Replacing the long-range repulsion in a C₁₂H₁₀ non-Kekulé diradical with one square and one hexagon by a short-range lower bound

The molecule is C₁₂H₁₀, with the SMILES [CH2]C1=CC(c2ccc([CH2])cc2)=C1. Its 12 carbons, numbered in that order, have one π orbital each, and the 13 bonds are 1–2–…–9, 10–11, 2–12, 4–12, 5–11 and 8–10. The Hamiltonian is H = −t Σ hᵢⱼ + U Σ nᵢ↑nᵢ↓ + Σ Vᵢⱼ(nᵢ − 1)(nⱼ − 1), where hᵢⱼ = Σσ (c†ᵢσ cⱼσ + h.c.) hops along a bond. Here t = 2.4 eV and U = 11.26 eV. The geometry is idealized as flat, with bonds of 1.4 Å, regular rings and radial bonds from the rings; 3–4–5–11 is trans. The last sum has each pair of atoms once. At r Å apart, Vᵢⱼ is Ohno's form U/√(1 + (Ur/14.4)²) rounded to 0.01 eV, which at the shortest distances gives 7.59 eV at 1.40 Å, 6.11 eV at 1.98 Å and 5.25 eV at 2.425 Å.

E₀ is the lowest energy of this finite Pariser–Parr–Pople model with 12 π electrons. How much of the repulsion can a short-range model keep, while staying below it as an operator?

Bounds are rounded outwards (lower ones down, upper ones up), and the uniform repulsion W is rounded down. Errors come from the printed numbers.

Up to one-body terms the repulsion is ½Σᵢⱼ Vᵢⱼnᵢnⱼ, with Vᵢᵢ = U. Some of its rows are:
atom 1: 11.26, 7.59, 4.99, 3.98, 2.91, 2.50, 2.03, 1.87, 1.59, 2.03, 2.50, 4.99
atom 2: 7.59, 11.26, 7.59, 6.11, 3.98, 3.24, 2.50, 2.28, 1.87, 2.50, 3.24, 7.59
atom 3: 4.99, 7.59, 11.26, 7.59, 4.99, 4.30, 3.08, 2.65, 2.12, 2.79, 3.60, 6.11
atom 4: 3.98, 6.11, 7.59, 11.26, 7.59, 5.25, 3.67, 3.28, 2.51, 3.67, 5.25, 7.59
atom 5: 2.91, 3.98, 4.99, 7.59, 11.26, 7.59, 5.25, 4.68, 3.28, 5.25, 7.59, 4.99
atom 6: 2.50, 3.24, 4.30, 5.25, 7.59, 11.26, 7.59, 5.25, 3.67, 4.68, 5.25, 3.60

Put xᵢ = nᵢ − 1, so that Σxᵢ = 0; all eigenvalues below are on such neutral vectors. If V − W is positive semidefinite on them, dropping ½x·(V − W)x can only lower the energy. This is Onsager's argument, and it leaves the repulsion W and a one-body potential. The simpler model's ground state, tried in the full H, also gives an upper bound. A uniform on-site W can be as large as V's least eigenvalue, 1.660 eV, whose charge pattern is (0.04, −0.22, 0.24, −0.43, 0.52, −0.32, 0.23, −0.27, 0.05, 0.23, −0.32, 0.24). With W = 1.66 eV, the dropped term's mean in H's numerical ground state is spread over V's eigenvectors as follows.

eigenvalue v | ⟨x²⟩ along it | ½(v − 1.66)⟨x²⟩
1.660 | 0.7347 | 0.000
1.976 | 0.6257 | 0.099
2.531 | 0.5231 | 0.228
3.058 | 0.5618 | 0.393
3.316 | 0.4840 | 0.401
5.004 | 0.3252 | 0.544
5.066 | 0.3011 | 0.513
7.330 | 0.1975 | 0.560
9.046 | 0.1847 | 0.682
12.058 | 0.1533 | 0.797
23.274 | 0.0396 | 0.428

A small semidefinite program then chooses, for each of three ranges, a W that is positive semidefinite on neutral vectors and makes that mean nearly least, and V − W ⪰ 0 is checked exactly after rounding. The table has one entry of each symmetry class where some W isn't 0.

atom or pair | V | W on-site | W up to one bond | W up to two bonds
1 | 11.26 | 5.93 | 6.06 | 9.04
2 | 11.26 | 0.24 | 3.62 | 7.48
3 | 11.26 | 3.24 | 4.65 | 5.07
4 | 11.26 | 0.92 | 3.30 | 4.08
5 | 11.26 | 0.88 | 2.82 | 5.00
6 | 11.26 | 1.82 | 4.58 | 5.61
7 | 11.26 | 2.71 | 5.38 | 6.52
8 | 11.26 | 0.51 | 2.55 | 6.00
9 | 11.26 | 5.50 | 4.56 | 7.86
1–2 | 7.59 | 0 | 1.69 | 4.74
2–3 | 7.59 | 0 | 0.86 | 2.92
3–4 | 7.59 | 0 | 1.08 | 1.17
4–5 | 7.59 | 0 | 0.76 | 1.70
5–6 | 7.59 | 0 | 0.77 | 2.07
6–7 | 7.59 | 0 | 2.06 | 2.61
7–8 | 7.59 | 0 | 0.97 | 2.71
8–9 | 7.59 | 0 | 0.39 | 3.53
1–3 | 4.99 | 0 | 0 | 1.50
2–4 | 6.11 | 0 | 0 | 0.91
3–5 | 4.99 | 0 | 0 | −0.03
3–12 | 6.11 | 0 | 0 | 0.59
4–6 | 5.25 | 0 | 0 | 0.53
5–7 | 5.25 | 0 | 0 | 0.52
6–8 | 5.25 | 0 | 0 | 0.29
6–11 | 5.25 | 0 | 0 | 0.34
7–9 | 5.25 | 0 | 0 | 1.57
7–10 | 5.25 | 0 | 0 | 0.64

Each interacting model's energy is certified by Barta's inequality in Lieb's cone of spin-reflection-positive states, in about 5.0 s. The best determinant found, with Sᶻ = 1, gives −24.248 eV, which is 1.346 eV above the last row's upper bound. Errors are measured from that bound, as shares of this correlation energy.

W | largest eigenvalue of V − W | dropped term's mean in H's state | Σ⟨nᵢ↑nᵢ↓⟩ in the simpler model | E₀ ≥ | E₀ ≤ | lower bound's error
none (Hartree) | 23.27 | 8.072 | degenerate | −35.504 | – | 736%
uniform on-site | 21.61 | 4.645 | 2.50 | −31.116 | −24.411 | 410%
on-site | 20.86 | 3.600 | 2.32 | −29.796 | −24.808 | 312%
up to one bond | 16.88 | 1.648 | 2.21 | −27.432 | −25.342 | 137%
up to two bonds | 10.01 | 0.673 | 2.12 | −26.311 | −25.545 | 53%
all of V | 0.00 | 0.000 | 2.07 | −25.595 | −25.594 | –

Cutting V off in the fluctuations x, while keeping the one-body potential, isn't safe. Taking U alone or U and the bonds' Vᵢⱼ as W leaves least eigenvalues of −9.60 and −11.36 eV in V − W, and gives energies of about −14.948 and −36.420 eV, the first of which is above E₀.